Two unequal rooms joined by one door

The hard box 0 < x < 5, 0 < y < 6 has a thin hard wall at x = 3, open for 0 < y < 5. Bound the lowest levels of the continuum −∇².

Bounds, including those on the lowest level's shift, are rounded outwards (lower ones down, upper ones up). Gaps, percentages and the shift come from the printed numbers.

Without the wall, the first levels are 61π²/900 = 0.6689 and 34π²/225 = 1.491. With the door shut, the first is 5π²/36 = 1.3708. At energy E, the mode sin qy with q = mπ/6 has κ = √(q² − E), and with unit value at the wall and zero at both ends, its slope drops there by D = κ(coth 3κ + coth 2κ).

Weinstein's method lowers the levels by relaxing ψ = 0 on the wall to the single condition ∫gψ dy = 0. Take g = 6 on (5, 5.25) and 1 on (5.25, 6), so that G = ∫g sin qy dy = [6 cos(5q) − 5 cos(21q/4) − cos(6q)]/q. At E = 0.711:

m | κ | D | G | G²/D ≤
1 | 0.660942i | −0.12086 | 0.80834 | −5.406
2 | 0.6210 | 1.386 | −1.4663 | 1.552
3 | 1.3253 | 2.665 | 1.8547 | 1.291
4 | 1.917 | 3.836 | −1.9099 | 0.951
5 | 2.4785 | 4.957 | 1.636 | 0.540
6 | 3.0263 | 6.053 | −1.103 | 0.201
7 | 3.567 | 7.134 | 0.430 | 0.026
8 | 4.103 | 8.206 | 0.239 | 0.007
9 | 4.6363 | 9.273 | −0.768 | 0.064
10 | 5.168 | 10.34 | 1.057 | 0.109

The later terms add at most 0.619, for a total of at most −0.046. A negative total means that the constraint removes the one level below E, so λ₁ ≥ 0.711. From above, let ψ solve −∇²ψ = Eψ in each room. Across the door it is piecewise linear, with 0 at the ends and 2 at 2.5 and 1 at 4.5. Its transform is F = [13/10 sin(5q/2) + 3/2 sin(9q/2) − 2 sin(5q)]/q². At E = 0.729:

m | κ | D | F | F²D ≤
1 | 0.6744i | −0.1756 | 4.802 | −4.049
2 | 0.6063 | 1.363 | 0.804 | 0.882
3 | 1.3185 | 2.652 | −0.7533 | 1.505
4 | 1.9125 | 3.827 | 0.1382 | 0.074
5 | 2.475 | 4.950 | −0.2516 | 0.314
6 | 3.0233 | 6.047 | 0.2837 | 0.487
7 | 3.5644 | 7.129 | 0.021 | 0.004
8 | 4.101 | 8.202 | −0.163 | 0.218
9 | 4.6344 | 9.269 | 0.0964 | 0.087
10 | 5.166 | 10.33 | −0.094 | 0.092

The later terms add at most 0.341, for a total of at most −0.045. This has the sign of ∫|∇ψ|² − Eψ², so λ₁ ≤ 0.729. With several functions of each kind the sums become matrices, whose negative eigenvalues count the levels. The first row below starts afresh, with a constant g on each piece of wall and a single hat function in each door, and later rows subdivide these, most finely near the wall's tips.

functions g, ψ | λ₁ | λ₂ | λ₃ | λ₄ | λ₁'s gap/shift | time
1, 1 | 0.702 to 0.757 | 1.60 to 1.85 | 1.87 to 2.22 | 2.69 to 3.46 | 8.4% | 90 ms
3, 3 | 0.711 to 0.727 | 1.63 to 1.82 | 1.877 to 1.936 | 2.70 to 2.89 | 2.4% | 0.1 s
6, 7 | 0.7135 to 0.7162 | 1.635 to 1.655 | 1.879 to 1.883 | 2.702 to 2.720 | 0.41% | 0.2 s
13, 15 | 0.71411 to 0.71441 | 1.637 to 1.641 | 1.880 to 1.881 | 2.702 to 2.705 | 0.046% | 0.1 s

The shift of λ₁ from the shut room is 0.6563 to 0.6567, and the table divides by the first. That is 94% of what removing the wall would give, with 83% of it open.